Random springs in a harmonic hexagonal diamond lattice: the zero-point energy

Atoms of mass 1 on the infinite hexagonal diamond lattice (puckered honeycomb layers, joined by axial bonds) have one displacement x each. A site has 3 layer bonds and 1 axial bond. A bond costs ½K(x_i − x_j)², with K = 4 (layer) and 1 (axial). Independently, with probability 1/5, each bond has its stiffness multiplied by 1/4.
Bound the quantum ground-state energy per atom, e, with ħ = 1.

Bounds and ranges, including those in percent, are rounded outwards (lower ends down, upper ends up). Gaps and other percentages come from the printed bounds.

Let ξ = 1 or 1/4 be the factor on a bond's stiffness, so that ξ_k = ⟨ξᵏ⟩ = 0.85, 13/16, 0.803125, 205/256, 4097/5120. With D the force-constant matrix in mass-weighted coordinates, e = ½ tr √D per atom. This is 1.72062 to 1.72075 if every ξ = 1, and 0.86031 to 0.86038 if every ξ = 1/4. It is jointly concave in the ξ's and, as a trace norm, jointly convex in their square roots. By Jensen's inequality, the uniform crystal with ξ = 0.85 gives e ≤ 1.5865, and that with ξ = 0.81 = ⟨√ξ⟩² gives e ≥ 1.5485. The latter is also the energy of two pure domains, up to rounding.

At most μ₀ = 1 mode per atom can have ω > 0. The moments μ_k = tr Dᵏ per atom are sums over closed walks on the springs. Staying on one has the weight K(1/m_i + 1/m_j), and stepping to another at the same atom ±K/m. Using one bond j times brings a factor ξ_j:
μ₁ = 13ξ₁ = 11.05
μ₂ = 98ξ₂ + 120ξ₁² = 166.325
μ₃ = 772ξ₃ + 2664ξ₁ξ₂ + 672ξ₁³ = 2872.5295
μ₄ = 6152ξ₄ + 27840ξ₁ξ₃ + 14688ξ₂² + 32064ξ₁²ξ₂ + 1536ξ₁⁴ = 53252.30285
μ₅ = 49168ξ₅ + 276960ξ₁ξ₄ + 319200ξ₂ξ₃ + 436320ξ₁²ξ₃ + 444000ξ₁ξ₂² + 184320ξ₁³ξ₂ ≈ 1030444

Now 2e sums ω over the modes, and μ_k sums ω²ᵏ. By Hölder's inequality, e ≤ ½√(μ₀μ₁) ≤ 1.6621 and e ≥ ½√(μ₁³/μ₂) ≥ 1.4240. Polynomials that are nonnegative for ω ≥ 0 and have no odd power beyond ω, summed over the modes, do better:
(ω − 2)²(ω − 4)²(ω² + 12ω + 44) = ω⁶ − 48ω⁴ + 1200ω² − 3456ω + 2816 ≥ 0, so 6912e ≤ 2816μ₀ + 1200μ₁ − 48μ₂ + μ₃, or e ≤ 1.5864.
ω(ω − 3)²(ω − 4)²(61ω³ + 854ω² + 4309ω + 8232) = 61ω⁸ − 3194ω⁶ + 64621ω⁴ − 762480ω² + 1185408ω ≥ 0, so 2370816e ≥ 762480μ₁ − 64621μ₂ + 3194μ₃ − 61μ₄, or e ≥ 1.5200.

Such polynomials with n double roots need the moments up to μ_2n, and the best roots are Gauss nodes. The moments are exact, from an expansion in the fluctuations of ξ with the listed number of terms.
n | μ_2n/μ_(2n−1) | terms | e ≥ | e ≤ | gap/upper bound | seconds from n − 1 to n
2 | 18.5 | 115 | 1.533 | 1.583 | 3.2% | 0.002
3 | 19.9 | 924 | 1.5570 | 1.5737 | 1.1% | 0.005
4 | 20.7 | 7109 | 1.5644 | 1.5715 | 0.45% | 0.03
5 | 21.3 | 53898 | 1.5673 | 1.5708 | 0.22% | 0.4
6 | 21.7 | 404430 | 1.56859 | 1.57046 | 0.12% | 3
7 | 22.0 | 3009902 | 1.56921 | 1.57032 | 0.071% | 22
In all, 1.56921 ≤ e ≤ 1.57032.

The random mixture lies 1.32% to 1.41% above two pure domains. At other probabilities, with n = 6:
probability | μ₁ | μ₂ | e ≥ | e ≤ | excess over domains
0.1 | 12.025 | 191.4875 | 1.64534 | 1.64698 | 0.6% to 0.8%
0.25 | 10.5625 | 154.25 | 1.52922 | 1.53122 | 1.5% to 1.8%
0.5 | 8.125 | 98.9375 | 1.32216 | 1.32491 | 2.4% to 2.7%
0.75 | 5.6875 | 52.0625 | 1.0978 | 1.1014 | 2.0% to 2.5%
0.9 | 4.225 | 27.9875 | 0.9558 | 0.9591 | 0.9% to 1.4%